A moment bootstrap for the spinless model with two repulsions on the chain at n = 1/2

Spinless fermions move on an infinite one-dimensional lattice. The bonds are of two types:
  α: j–(j+1), with t = 1, V = 2
  β (farther pairs): j–(j+2), with t = 0, V = 0.5
Each site has four bonds.

  H = Σ_bonds [−t T_ij + V q_i q_j],

with T_ij = c†_i c_j + h.c. and q_i = n_i − ½. There are n = 1/2 fermions per site, and e is the ground-state energy per site. Which families of operators raise the lower bound on e most?

Bounds on e are rounded outwards (lower ones down, upper ones up), and a tiny safety margin can shift even round values. Gaps and percentages come from the rounded bounds.

For any operators O_a, the matrix ⟨O_a† O_b⟩ is positive semidefinite. The expectation values (moments) of a ground state averaged over the symmetries of H, particle–hole included, obey this. So the least energy of all symmetric moments that do, and that have the given density, is a lower bound, which a sum of squares certifies. The equation of motion
  [c_2, H] = −[c_1 + c_3] + 0.5 [q_0 + q_4] c_2 + 2 [q_1 + q_3] c_2
suggests which O to try.

Positive density matrices on single bonds, kept throughout, give e ≥ −1.62501. At that optimum the amplitudes g = ⟨c†_i c_j⟩ around a site have Σg² = 2 × 0.500² + 2 × 0.000² ≈ 0.500, above Pauli's limit ⟨n⟩(1 − ⟨n⟩) = 0.500 × 0.500 ≈ 0.250. Operators are taken from windows: those of radius 0 to 10, counted in bonds, around the sites 0 1 2 3 4 5 hold 6, 10, 14, 18, …, 42 and 46 sites. Taking as O every c_i and c†_i in the largest window gives −1.26212. With windows of radius 0, 1, 2, 3, 5, 8 and 10 this bound is −1.29167, −1.27222, −1.26700, −1.26487, −1.26318, −1.26235 and −1.26212.

Upper bounds come from trial states. Uncorrelated sites, filled at random, have energy 0. A Hartree–Fock state in a doubled cell (densities that differ by up to 0.31 on equivalent sites) gives e ≤ −0.84588. Matrix-product states of bond dimension 16, 40 and 100 give e ≤ −0.86324, −0.86333 and −0.86334. A gap is the distance from a lower bound to −0.86334, relative to the energy 0.86334 gained over the uncorrelated sites.

Each round now tries every remaining family and keeps the best. One-site operators fill the window of radius 7, and the others that of radius 6, which has 57 bonds. Here a pair i, j is a bond; a triple i, j, k is any three connected sites; l is two bonds from i. Adjoints are included. The 6-site ρ is the density matrix of the sites 0 1 2 3 4 5. A ground state also has ⟨[H, O]⟩ = 0, which is tried for number-conserving O of low degree whose equation needs no new moments. Each entry is the rise of the rounded lower bound, in percent of the distance 0.39878 from −1.26212 to the upper bound, and 0 stands for anything under 0.05.
family | new moments at first | round 1 | round 2
{n_i, c†_i c_j} | 167 | 98.2 | kept
c_i c_j | 55 | 90.3 | 0.5
q_i c_j | 205 | 95.8 | 0.6
c_i c_j c_k | 152 | 62.7 | 0
c†_i c_l | 101 | 0 | 0.9
c_i c_l | 53 | 0 | 0
q_i c_l | 196 | 13.6 | 0.2
6-site ρ | 111 | 94.6 | 0.9
⟨[H, O]⟩ = 0 | 0 | no equations | no equations
Once {n_i, c†_i c_j} is in, the gain from c†_i c_l grows from 0% to 0.9%. Most of what q_i c_j offered in round 1 is also supplied by {n_i, c†_i c_j}. Most of what 6-site ρ offered in round 1 is also supplied by {n_i, c†_i c_j}.

In the ladder each row adds to those above it. The last columns are some uncertified means at one optimum. Sums and limits use their unrounded values.
added | moments | largest matrix | seconds for this solve alone | lower bound | gap | T_ij on α | q_i q_j on α | q_i q_j on β | Σg² | Pauli's limit
bonds only | 3 | 2 | <0.1 | −1.62501 | 88% | 1.000 | −0.250 | −0.250 | 0.500 | 0.250
c_i | 25 | 46 | <0.1 | −1.26212 | 46% | 0.637 | −0.250 | −0.250 | 0.203 | 0.250
{n_i, c†_i c_j} | 192 | 149 | 0.8 | −0.87038 | 0.82% | 0.614 | −0.142 | 0.055 | 0.189 | 0.250
6-site ρ | 286 | 149 | 0.7 | −0.86696 | 0.42% | 0.616 | −0.135 | 0.039 | 0.190 | 0.250
all the others at once | 1302 | 266 | 10 | −0.86638 | 0.35% | 0.618 | −0.133 | 0.035 | 0.191 | 0.250

From the bound −0.86696 after round 2, leaving out {n_i, c†_i c_j} costs 0.01782; 6-site ρ costs 0.00342; c_i costs next to nothing.

The gap 0.00304 of the best bound splits among the terms of H by the difference of their uncertified means:
term | coefficient per site | mean in the bound | in the best trial state | part of the gap
T_ij on α bonds | −1 | 0.61831 | 0.61719 | 0.0011
q_i q_j on α bonds | 2 | −0.13279 | −0.13111 | 0.0034
q_i q_j on β bonds | 0.5 | 0.03505 | 0.03215 | −0.0015

Result: −0.86638 ≤ e ≤ −0.86334, a gap of 0.35%. The best mean-field energy found, −0.84588, is too high by 0.01746 to 0.02050.